Choosing moments to bound the energy of an eight-site piece of the square lattice in the Hubbard model

The sites, with one orbital each, lie on a square grid:

 1   2
 3   4   5   6
     7   8

The nine nearest-neighbour bonds are 1–2, 3–4–5–6, 7–8, 1–3, 2–4, 4–7 and 5–8. The Hamiltonian is H = −t Σ hᵢⱼ + U Σ nᵢ↑nᵢ↓, where hᵢⱼ = Σσ (c†ᵢσ cⱼσ + h.c.) hops along a bond. Here t = 1 and U = 6, so energies are in units of t.

E₀ is the lowest energy of this finite lattice model with four electrons. Which of 10 families of constraints raise a lower bound on it most cheaply?

Bounds are rounded outwards (lower ones down, upper ones up), and in the table of candidates, shares between 1.5% and 2% are rounded down. Unless stated otherwise, gaps and percentages come from the printed numbers.

The one-electron levels are ±2.508, ±1.515, ±0.645 and 0 (twice), so four free electrons close a shell below a gap of 0.870, at a total of −8.05. With the interaction, the best determinant found, which breaks spin symmetry with |n↑ − n↓| up to 0.47, gives E₀ ≤ −5.5022, and a Lanczos vector of spin 0 over 784 determinants gives E₀ ≤ −6.4734. Their difference, 0.9712, serves as the correlation energy.

A ground state makes the matrix ⟨A†B⟩ positive semidefinite for A, B in any list of operators, and has ⟨A†(Σnᵢ − 4)⟩ = 0, so the least ⟨H⟩ under these conditions is a lower bound. The first list has 1, cᵢσ, nᵢ, nᵢ↑nᵢ↓, cᵢ↑cᵢ↓, the spins Sᵢ and their adjoints. Averaging over spin rotations and the symmetry (2↔3) leaves 167 unknown moments, and the bound is −8.0454, which up to rounding is no better than dropping the interaction. No state has the optimal moments found. They make site 5 empty, single and double with probabilities p₀ = 0.333, p₁ = 0.667 and p₂ = 0.000, for which Cauchy–Schwarz limits √(⟨h₄₅⟩² + ⟨h₅₆⟩² + ⟨h₅₈⟩²) to √(8p₁)(√p₀ + √p₂) = 1.33, yet they have √(0.798² + 0.706² + 1.178²) = 1.59.

At site 5 the equations of motion are
  [c₅↑, H] = −c₄↑ − c₆↑ − c₈↑ + 6n₅↓c₅↑,
  [n₅↓c₅↑, H] = 6n₅↓c₅↑ − (n₅↓c₄↑ − S⁻₅c₄↓ + c†₄↓c₅↑c₅↓) − (n₅↓c₆↑ − S⁻₅c₆↓ + c†₆↓c₅↑c₅↓) − (n₅↓c₈↑ − S⁻₅c₈↓ + c†₈↓c₅↑c₅↓).
They suggest some of these 10 candidates, each taken together with adjoints, spin-rotated images and i ↔ j:
- Hubbard operators: nᵢ↓cᵢ↑ on the 8 sites
- bond hops: c†ᵢσ cⱼσ′ on the 9 bonds
- bond pairs: cᵢσ cⱼσ′ on the 9 bonds
- spin-dressed electrons: Sᶻᵢcⱼ↑ + S⁻ᵢcⱼ↓ on the 9 bonds
- charge-dressed electrons: nᵢcⱼ↑ on the 9 bonds
- electron triples: cᵢ↑cᵢ↓cⱼ↑ on the 9 bonds
- distant spin dressings: Sᶻᵢcₖ↑ + S⁻ᵢcₖ↓ on the 10 pairs i, k two bonds apart
- distant pair dressings: c†ₖ↓cᵢ↑cᵢ↓ on the 10 pairs i, k two bonds apart
- three-site density matrices: ρ ⪰ 0 on the 14 connected triples
- stationarity conditions: ⟨[H, A†B]⟩ = 0, true of any eigenstate, for A and B of the form cᵢ↑ or nᵢ↓cᵢ↑

Each round tries every candidate left. The table gives the share of the remaining gap that it closes, and in brackets the moments that it adds. Of those that close at least 2% and a third of the round's largest share, the best per added moment is kept. A row ends when its family is kept. We stop after six rounds. Figures for sets whose bounds aren't printed use unrounded values.

candidate | round 1 | round 2 | round 3 | round 4 | round 5 | round 6
Hubbard operators | 67% (65)
bond hops | 56% (207) | 25% (193) | 10% (162) | 4% (131) | 5% (99) | 1% (88)
bond pairs | 0% (99) | 0% (85) | 0% (74) | 0% (63) | 0% (63) | 1% (43)
spin-dressed electrons | 0% (180) | 71% (233)
charge-dressed electrons | 0% (178) | 51% (231) | 45% (339)
electron triples | 0% (139) | 0% (125) | 1% (114) | 0.4% (103) | 1% (103) | 1% (52)
distant spin dressings | 0% (205) | 27% (244) | 44% (382) | 53% (478)
distant pair dressings | 26% (187) | 8% (252) | 10% (384) | 12% (511) | 20% (604) | 36% (533)
three-site density matrices | 71% (740) | 57% (696) | 57% (583) | 43% (461) | 42% (441)
stationarity conditions | 0% (85) | 22% (60) | 6% (60) | 4% (60) | 1.6% (60) | 6% (37)

round | added | moments | largest block | seconds for the kept set | E₀ ≥ | gap/correlation energy
1 | Hubbard operators | 232 | 14 | 0.05 | −6.9870 | 53%
2 | spin-dressed electrons | 465 | 28 | 0.2 | −6.6239 | 15%
3 | charge-dressed electrons | 804 | 42 | 0.5 | −6.5564 | 8.5%
4 | distant spin dressings | 1282 | 57 | 1.6 | −6.5127 | 4.0%
5 | three-site density matrices | 1723 | 57 | 4.7 | −6.4961 | 2.3%
6 | distant pair dressings | 2256 | 72 | 8.1 | −6.4880 | 1.5%

The spin-dressed electrons work together with the Hubbard operators: they raise the bound by under 0.001 in round 1, but by 0.3631 in round 2. Once the Hubbard operators are in, the gain from bond hops falls from 0.881 to 0.128. Leaving one family out of the final set multiplies its gap by 9.7 (Hubbard operators), 4.3 (spin-dressed electrons), 2.0 (charge-dressed electrons), 2.5 (distant spin dressings), 2.2 (three-site density matrices) and 1.55 (distant pair dressings).

Here are some uncertified moments of the optima found, beside the symmetry-averaged trial state's. Spin correlations are left out where the energy needn't fix them yet.

moment | round 1 | round 2 | round 6 | trial state
⟨n₁⟩ | 0.508 | 0.544 | 0.543 | 0.543
⟨n₂⟩ | 0.413 | 0.491 | 0.521 | 0.527
⟨n₄⟩ | 0.531 | 0.571 | 0.557 | 0.554
⟨n₅⟩ | 0.641 | 0.571 | 0.567 | 0.569
⟨n₆⟩ | 0.507 | 0.359 | 0.348 | 0.339
⟨n₁↑n₁↓⟩ | 0.003 | 0.012 | 0.017 | 0.018
⟨n₂↑n₂↓⟩ | 0.001 | 0.009 | 0.012 | 0.012
⟨n₄↑n₄↓⟩ | 0.014 | 0.025 | 0.026 | 0.027
⟨n₅↑n₅↓⟩ | 0.010 | 0.019 | 0.020 | 0.020
⟨n₆↑n₆↓⟩ | 0.002 | 0.001 | 0.002 | 0.002
⟨h₁₂⟩ | 0.884 | 0.907 | 0.919 | 0.927
⟨h₂₄⟩ | 0.699 | 0.760 | 0.776 | 0.776
⟨h₄₅⟩ | 0.580 | 0.605 | 0.593 | 0.591
⟨h₄₇⟩ | 0.777 | 0.712 | 0.643 | 0.631
⟨h₅₆⟩ | 1.015 | 0.822 | 0.798 | 0.795
⟨S₁·S₂⟩ | – | −0.098 | −0.120 | −0.124
⟨S₂·S₄⟩ | – | −0.084 | −0.077 | −0.077
⟨S₄·S₅⟩ | – | −0.052 | −0.044 | −0.044
⟨S₄·S₇⟩ | – | −0.067 | −0.053 | −0.050

The mean occupations per one-electron orbital, each rounded on its own, are:

level | round 1 | round 2 | round 6 | trial state
−2.508 | 1.810 | 1.862 | 1.819 | 1.819
−1.515 | 1.498 | 1.618 | 1.720 | 1.737
−0.645 | 0.676 | 0.245 | 0.166 | 0.145
0.000 | 0.005 | 0.095 | 0.092 | 0.092
0.645 | 0.005 | 0.047 | 0.055 | 0.057
1.515 | 0.0004 | 0.025 | 0.031 | 0.033
2.508 | 0.001 | 0.014 | 0.024 | 0.025

With the multipliers checked in interval arithmetic, the families kept give −6.4880 ≤ E₀ ≤ −6.4734. For other values of U, here is the bracket with the first list and Hubbard operators, and the share of it that one more family closes.

U | −8 | −2 | 1 | 2 | 4 | 8 | 16
E₀ ≤ | −18.123 | −9.497 | −7.572 | −7.219 | −6.753 | −6.292 | −5.953
E₀ ≥ | −18.648 | −9.704 | −7.619 | −7.363 | −7.105 | −6.922 | −6.817
bond hops | <0.1% | 2% | 5% | 14% | 23% | 25% | 22%
bond pairs | 0% | 0% | 0% | 0% | 0% | 0% | 0%
spin-dressed electrons | 26% | 48% | 66% | 68% | 70% | 71% | 71%
charge-dressed electrons | 50% | 53% | 54% | 52% | 51% | 51% | 51%
electron triples | 0% | 0% | 0% | 0% | 0% | 0% | 0%
distant spin dressings | 9% | 18% | 38% | 35% | 29% | 25% | 22%
distant pair dressings | 11% | 23% | 19% | 15% | 11% | 5% | 1%
three-site density matrices | 43% | 45% | 47% | 50% | 55% | 59% | 62%
stationarity conditions | 5% | 5% | 14% | 17% | 21% | 21% | 15%